Zero-energy scattering off a soft barrier

(a) In three dimensions H = −∇² + V (ħ²/2m = 1), with V = 40 − 40r³ for r < 1 and V = 0 beyond. The regular zero-energy solution with ℓ = 0 has the radial part 1 − a/r outside. Enclose a.
(b) The regular zero-energy solution with ℓ = 1 has the radial part r(1 − a/r³) outside. The rest is as in (a).

Bounds are rounded outwards (lower ones down, upper ones up). Gaps and percentages come from the rounded numbers as printed.

(a) Write that part as f. Then f + Kf = 1, where K takes each rⁿ in Vf to (n + 3 − rⁿ⁺²)/((n + 2)(n + 3)). K is positive for the product (f, g) = ∫Vfg r²dr, and a = (1, (1 + K)⁻¹1). The Born terms are mₖ = (1, Kᵏ1).

m₀ = (1, 1) = 40/3 − 20/3 = 20/3. As K ≥ 0, a ≤ 20/3 < 6.667.

K1 = 12 − 20r²/3 + 4r⁵/3, so m₁ = (1, K1) = 160 − 160/3 − 80 + 40 − 160/33 = 680/11. Schwinger's a ≥ 2(1, g) − (g, (1 + K)g) with constant g gives a ≥ m₀²/(m₀ + m₁) = (20/3)²/(2260/33) = 220/339 > 0.648.

m₂ = (K1, K1) = 1920 − 1280 − 960 + 16000/63 + 960 − 2240/9 − 1280/11 + 7040/117 − 40/9 = 1755080/3003. The same step on m₀ − a = (1, K(1 + K)⁻¹1) gives a ≤ m₀ − m₁²/(m₁ + m₂) = 20/3 − (680/11)²/(1940720/3003) = 35480/47091 < 0.754.

So 0.648 ≤ a ≤ 0.754, a gap of 15% of a itself. Numerically (uncertified) a ≈ 0.7044. On the same scale the lower bound misses it by 8.0%, and the upper bounds 6.667 and 0.754 by 846% and 7.0%. The partial sums of the Born series Σ(−1)ᵏmₖ are 6.67, −55.2 and 529, and it diverges, since its terms have begun to grow.

(b) Write that part as rf. Then f + Kf = 1, where K takes each rⁿ in Vf to ((n + 5)/3 − rⁿ⁺²)/((n + 2)(n + 5)). K is positive for the product (f, g) = (1/3)∫Vfg r⁴dr, and a = (1, (1 + K)⁻¹1).

m₀ = (1, 1) = 8/3 − 5/3 = 1. As K ≥ 0, a ≤ 1.

K1 = 4 − 4r² + r⁵, so m₁ = (1, K1) = 32/3 − 160/21 − 20/3 + 20/3 − 40/39 = 184/91. Schwinger's a ≥ 2(1, g) − (g, (1 + K)g) with constant g gives a ≥ m₀²/(m₀ + m₁) = 1²/(275/91) = 91/275 > 0.330.

m₂ = (K1, K1) = 128/3 − 1280/21 − 80/3 + 640/27 + 160/3 − 80/3 − 320/39 + 8 − 20/27 = 10988/2457. The same step on m₀ − a = (1, K(1 + K)⁻¹1) gives a ≤ m₀ − m₁²/(m₁ + m₂) = 1 − (184/91)²/(15956/2457) < 0.371.

So 0.330 ≤ a ≤ 0.371, a gap of 11% of a itself. Numerically (uncertified) a ≈ 0.3583. On the same scale the lower bound misses it by 7.9%, and the upper bounds 1.000 and 0.371 by 179% and 3.5%. The partial sums of the Born series Σ(−1)ᵏmₖ are 1.00, −1.02 and 3.45, and it diverges, since its terms have begun to grow.